Temple and Schur bounds for Fe₄ as a sulfide-bridged cubane

Sites 1, 3, 4 are Fe²⁺ (s = 2); site 2 is Fe³⁺ (s = 5/2). H = Σ J Sᵢ·Sⱼ over 6 bonds (model values, cm⁻¹):
J = 220 on 2–3
J = 200 on 1–2, 2–4
J = 50 on 1–3, 1–4, 3–4
Bound E(S), the lowest energy of total spin S, and find the ground state's spin.

Bounds are rounded outwards (lower ones down, upper ones up), and the squared elements w and the terms of Schur's sum are rounded up. Errors and differences come from the printed numbers.

With S(…) summing spins, H is H₀ = 50 S₁·S₄ + 50 S(1,4)·S₃ + 200 S(1,3,4)·S₂ plus V = 20 S₂·S₃. If S(1,4) and S(1,3,4) have spins a and b, H₀ has Kambe's levels ε = −75 b(b+1) + 100 S(S+1) − 1325. Also 20 S₂·S₃ ≥ −20×2×(5/2 + 1) = −140.

By Weyl, a sector's nth level is at least its nth ε − 140; ρ is this bound for n = 2. Its first Kambe state has ⟨H⟩ = η ≥ E, where each bond of V adds J × projection factors × the dot product of the groups it joins. V's squared elements w to other states follow from 6j symbols, and only nonzero ones are listed. Temple gives E ≥ η − Σw/(ρ − η) if η < ρ. The Schur complement gives E ≥ L if L < ρ and Σ w/(ε − 140 − L) ≤ η − L.

S = 7/2, 18 multiplets: (a, b) = (4, 6) at ε = −2900, (3, 5) at −2000, (4, 5) at −2000, (2, 4) at −1250, …
  η = −2900 + 20×(1/3)×(−35/2) = −9050/3, between −3016.6667 and −3016.6666, and ρ = −2140.
  To (4, 5) at −2000: w = 20²×455/198 < 919.2
  Temple: E ≥ −3016.6667 − 919.2/876.6666 ≥ −3017.716.
  Schur: L = −3017.714 works, as 919.2/877.714 ≤ 1.0473 ≤ 1.0473.

S = 5/2, 18 multiplets: (a, b) = (3, 5) at ε = −2700, (4, 5) at −2700, (2, 4) at −1950, (3, 4) at −1950, …
  η = −2700 + 20×(2/5)×(−15) = −2820. The lowest ε is degenerate, so Weyl's E ≥ −2840 stands.

Diagonalization certifies −3017.62956 ≤ E(7/2) ≤ −3017.62955. Errors from that upper end, relative to η − E ≈ −3016.6666 + 3017.62955 = 0.96295, with Schur and Ritz keeping the lowest Kambe states exactly:
  Weyl: ≥ −3040 (2323%)
  Temple: ≥ −3017.716 (9.0%)
  1 state: ≥ −3017.714 (8.8%), ≤ −3016.6666 (100%)
  3 states: ≥ −3017.62969 (0.015%), ≤ −3017.6278 (0.18%)
Second-order perturbation theory, −3016.6666 − 919.2/900 ≈ −3017.688, is too low by 6.1% of η − E.

For other spins Weyl gives E(3/2) ≥ −2590 from (2, 4), E(1/2) ≥ −2290 from (1, 3), E(9/2) ≥ −2140 from (4, 6), and no less for the rest. So S = 7/2 is lowest, by between −2840 + 3017.62955 = 177.62955 and −2820 + 3017.62956 = 197.62956 cm⁻¹.